Local energies of the spin-1 XXZ comb with single-ion anisotropy

Each cell n ∈ ℤ has spins aₙ and bₙ of length 1 (ħ = 1), and

H = Σₙ [aˣₙaˣₙ₊₁ + aʸₙaʸₙ₊₁ + 0.5 aᶻₙaᶻₙ₊₁ + 0.75 (aˣₙbˣₙ + aʸₙbʸₙ) + 0.375 aᶻₙbᶻₙ − 0.25 [(aᶻₙ)² + (bᶻₙ)²]].

Bound the ground-state energy per cell, e, by Barta's inequality with Jastrow functions.

Bounds are rounded outwards (lower ones down, upper ones and ⟨H⟩ up), sometimes with a tiny safety margin, but values after ≈ are rounded to the nearest. Gaps come from the printed bounds.

Turning a₁, b₂, a₃, b₄, … by π about z leaves no positive off-diagonal element. The ground state is then nonnegative, so for any ψ > 0, e is an average of the local energy Hψ/ψ per cell over configurations, and at least its minimum. For spins of length s and z component m, put ψ = φ Π √binomial(2s, s + m). A step from m to m ± 1 then contributes s ∓ m in place of a square root. A pattern lists the sites in the order a₁, b₁, a₂, … and repeats. In patterns, +, 0 and − are m = 1, 0 and −1.

For φ = 1 the local energy is 0.375 on ++, −0.5 on +0, −1.875 on +−, −2 on 0+, −3.75 on ++−+, −4.1875 on +0−+ and −4.875 on +−−+, and a search of all patterns finds nothing lower than −4.875.

For φ = Πₙ u^((aᶻₙ)² + (bᶻₙ)²), lowering aᶻₙ and raising aᶻₙ₊₁ multiplies φ by u^(−2aᶻₙ + 2aᶻₙ₊₁ + 2); lowering aᶻₙ and raising bᶻₙ, by u^(−2aᶻₙ + 2bᶻₙ + 2) (with the values before the move).

pattern | local energy | at u = 4/3
++ | 0.375 | 0.3750
+0 | −0.5 | −0.5000
+− | −0.375 − 1.5u⁻² | −1.2188
0+ | −1 − u² | −2.7778
00 | −1.75u² | −3.1111
+0−+ | −1.4375 − 2.75u⁻² | −2.9844
+−−+ | −1.375 − 3.5u⁻² | −3.34375

Each piece of the local energy depends on at most three consecutive spins, so a configuration is a path through overlapping words, and the lowest is a cycle. The table shows a few, including the lowest from a search of them all, the pattern +−−+, so e ≥ −3.34375.

For φ = Πₙ u^((aᶻₙ)²) v^((bᶻₙ)²) w^(bᶻₙaᶻₙ₊₁), lowering aᶻₙ and raising aᶻₙ₊₁ multiplies φ by u^(−2aᶻₙ + 2aᶻₙ₊₁ + 2) w^(−bᶻₙ₋₁ + bᶻₙ); lowering aᶻₙ and raising bᶻₙ, by u^(−2aᶻₙ + 1) v^(2bᶻₙ + 1) w^(−bᶻₙ₋₁ + aᶻₙ₊₁).

pattern | local energy | at u = 5/4, v = 9/7, w = 5/4
++ | 0.375 | 0.3750
+0 | 0.25 − 0.75u⁻¹vw | −0.7143
+− | −0.375 − 1.5u⁻¹v⁻¹w² | −1.8333
0+ | −0.25 − 0.75uv⁻¹w − u² | −2.7240
00 | −0.75uv − u² | −2.7679
++−− | −0.625 − 2u⁻²w² | −2.6250
+−−+ | −1.375 − 2u⁻²w⁻² − 1.5u⁻¹v⁻¹w⁻² | −2.7915
+−0+−+ | −5/6 − (2/3)u⁻² − 0.5(u⁻¹v⁻¹w⁻¹ + u⁻¹v⁻¹) − (1/3)(w⁻² + w²) − 0.25uv⁻¹ | −2.7972

With words of four spins, the search finds no cycle below the pattern +−0+−+, so e ≥ −1007/360 ≈ −2.7972.

For φ = Πₙ u^(aᶻₙbᶻₙ) v^(aᶻₙaᶻₙ₊₁) w^((bᶻₙ)²), lowering aᶻₙ and raising aᶻₙ₊₁ multiplies φ by u^(−bᶻₙ + bᶻₙ₊₁) v^(−aᶻₙ₋₁ + aᶻₙ − aᶻₙ₊₁ + aᶻₙ₊₂ − 1); lowering aᶻₙ and raising bᶻₙ, by u^(aᶻₙ − bᶻₙ − 1) v^(−aᶻₙ₋₁ − aᶻₙ₊₁) w^(2bᶻₙ + 1).

pattern | local energy | at u = 3/4, v = 4/5, w = 5/4
++ | 0.375 | 0.3750
+0 | 0.25 − 0.75v⁻²w | −1.2148
+− | −0.375 − 1.5uv⁻²w⁻¹ | −1.7813
0+ | −0.25 − v⁻¹ − 0.75w⁻¹ | −2.1000
00 | −0.75u⁻¹w − v⁻¹ | −2.5000
+−−+ | −1.375 − 1.5uv²w⁻¹ − 2u²v³ | −2.5270
++00−− | −0.25 − (2/3)(u⁻²v + u⁻¹) − 0.25u⁻¹w | −2.5037
++−+−+ | −19/24 − (4/3)v − uw⁻¹ | −2.4583

With words of seven spins, the search finds no cycle below the pattern +−−+, so e ≥ −2.5271.

A matrix-product state of bond dimension 32 gives e ≤ −2.293. Each row below optimizes one factor for every product of z components of its type and of even degree. Distances count places in the order above. The factors printed above were simplified, so a row of the same type can do better. A gap is the distance to −2.293 as a fraction of that bound's depth below the infinite-temperature energy of −1/3.

products | factors | e ≥ | gap | some lowest patterns | ⟨H⟩ in ψ | time
one site | 2 | −3.257 | 49% | 00, +−−+ | −1.916 | 0.01 s
pairs, distance ≤ 1 | 4 | −2.760 | 24% | 00, ++−−, +−−+ | −1.933 | 0.02 s
pairs, distance ≤ 2 | 6 | −2.485 | 9.8% | 00, +−−+, ++−+−+ | −2.230 | 0.04 s
pairs, distance ≤ 3 | 8 | −2.483 | 9.7% | 00, +−−+, ++00−− | −2.219 | 0.2 s
degree ≤ 4, distance ≤ 1 | 6 | −2.731 | 22% | 0+, 00, ++−0 | −1.941 | 0.03 s
degree ≤ 4, distance ≤ 2 | 16 | −2.432 | 7.1% | 00, ++−−, +−−+ | −2.229 | 0.1 s

So local energies and that state give −2.432 ≤ e ≤ −2.293. The lower bound comes from the optimized factors of the row “degree ≤ 4, distance ≤ 2”, by a separate certificate that is not printed. For comparison, locally translation-invariant density matrices on six spins give e ≥ −2.350 (0.9 s), a gap of 0.057, which is 2.4 times narrower than the 0.139 of local energies. Altogether, with those density matrices, −2.350 ≤ e ≤ −2.293.